Glauber dynamics of the Ising model with mixed couplings on the anisotropic triangular lattice

Every site of the anisotropic triangular lattice (each site has 4 slanted bonds and 2 horizontal bonds) has a spin + or −. A configuration's weight has a factor 9/10 per slanted bond with equal spins and 3/2 per horizontal bond with equal spins. At rate 1 each site is redrawn given the rest. Bound the generator's least nonzero decay rate Δ, for all large periodic systems whose sides are multiples of 6 cells.

All bounds and ranges are rounded outwards (lower limits down, upper ones up). The percentage width comes from the printed bounds.

Dobrushin's bound. A one-site difference between two coupled copies heals at rate 1. It spreads to a neighbour no faster than its influence, the total variation by which it changes that neighbour's law. So Δ ≥ 1 − Σ influence. Throughout, outside neighbours are treated as independent, even if shared or adjacent, which only adds cases. A site's law, as one neighbour (the partner) changes, with one row for each value of its odds:
other neighbours | odds +:− without the partner | P(+) if the partner is +, − | influence (decimals rounded up)
slanted bond (largest only):
slanted +++, horizontal ++ | 6561:4000 | 59049/99049, 729/1129 | 0.0496
slanted +++, horizontal +− | 729:1000 | 6561/16561, 81/181 | 0.0514
slanted ++−, horizontal ++ | 81:40 | 729/1129, 9/13 | 684/14677
slanted ++−, horizontal +− | 9:10 | 81/181, 1/2 | 19/362
slanted +−−, horizontal +− | 10:9 | 1/2, 100/181 | 19/362
slanted +−−, horizontal −− | 40:81 | 4/13, 400/1129 | 684/14677
slanted −−−, horizontal +− | 1000:729 | 100/181, 10000/16561 | 0.0514
slanted −−−, horizontal −− | 4000:6561 | 400/1129, 40000/99049 | 0.0496
horizontal bond (largest only):
slanted ++++, horizontal + | 19683:20000 | 59049/99049, 6561/16561 | 0.2000
slanted +++−, horizontal + | 243:200 | 729/1129, 81/181 | 0.1982
slanted +++−, horizontal − | 27:50 | 81/181, 9/34 | 1125/6154
slanted ++−−, horizontal + | 3:2 | 9/13, 1/2 | 5/26
slanted ++−−, horizontal − | 2:3 | 1/2, 4/13 | 5/26
slanted +−−−, horizontal + | 50:27 | 25/34, 100/181 | 1125/6154
slanted +−−−, horizontal − | 200:243 | 100/181, 400/1129 | 0.1982
slanted −−−−, horizontal − | 20000:19683 | 10000/16561, 40000/99049 | 0.2000
With the largest influences rounded up, 1 − (4·19/362 + 2·1/5) gives Δ ≥ 353/905.

Pairs. Minus the generator is a sum H of projectors hₓ = 1 − (conditional average over site x), which commute unless adjacent, so H² ≥ H + Σ{h,h′} over bonds. Also {h,h′} ≥ −c(h + h′), with c the two sites' maximal correlation given the rest. The largest distinct values:
bond | their odds without each other | joint weights | c²
slanted | 9:10, 9:10 | [[81,100], [100,100]] | 1900²/(181·200·181·200) = 361/131044
horizontal | 19683:20000, 19683:20000 | [[387420489,262440000], [262440000,400000000]] | 0.0400
So the largest c on each bond equals the largest influence, and this gains nothing on Dobrushin.

Clusters. A semidefinite program shares the products in H² among the bonds and the connected sets of k sites, so that each set's Σb{h,h′} + Σah is ≥ 0 for every boundary. Then Δ ≥ 1 − Σa, summed over the sets that contain a site.
k | shapes | boundary cases | Δ ≥ (each a constant) | Δ ≥ (each a depends on the neighbours) | unknowns in the latter | seconds
2 | 2 | 133 | 0.39007 | 0.418 | 44 | 0.08
3 | 4 | 2394 | 0.402 | 0.423 | 274 | 4
Without the positive products of non-neighbours, k = 3 gives 0.423.

Upper bound. Δ ≤ ⟨H²⟩/⟨H⟩ for any test function. Take Σεₓuₓ, with u = 1, −1 on +, − and ε changing sign across slanted bonds only. With dₓ = hₓuₓ, the ratio is 1 + 2Σ_bonds Re(ε*ε′)⟨dd′⟩/Σ_sites |ε|²⟨d²⟩. Each average lies between its extremes over all boundary conditions of a surrounding patch:
patch | ⟨d²⟩ | ⟨dd′⟩ slanted | ⟨dd′⟩ horizontal | Δ ≤
10 sites (0.04 s) | 0.887 to 0.914 | 0.0416 to 0.0443 | −0.174 to −0.167 | 0.453
14 sites (0.07 s) | 0.894 to 0.911 | 0.0424 to 0.044 | −0.174 to −0.168 | 0.446
20 sites (0.8 s) | 0.903 to 0.907 | 0.043 to 0.0437 | −0.172 to −0.17 | 0.436
Per cell, the last is 1 + (−4·0.043 − 2·0.17)/(0.907). So 0.423 ≤ Δ ≤ 0.436, a width of 3.0% of the upper bound.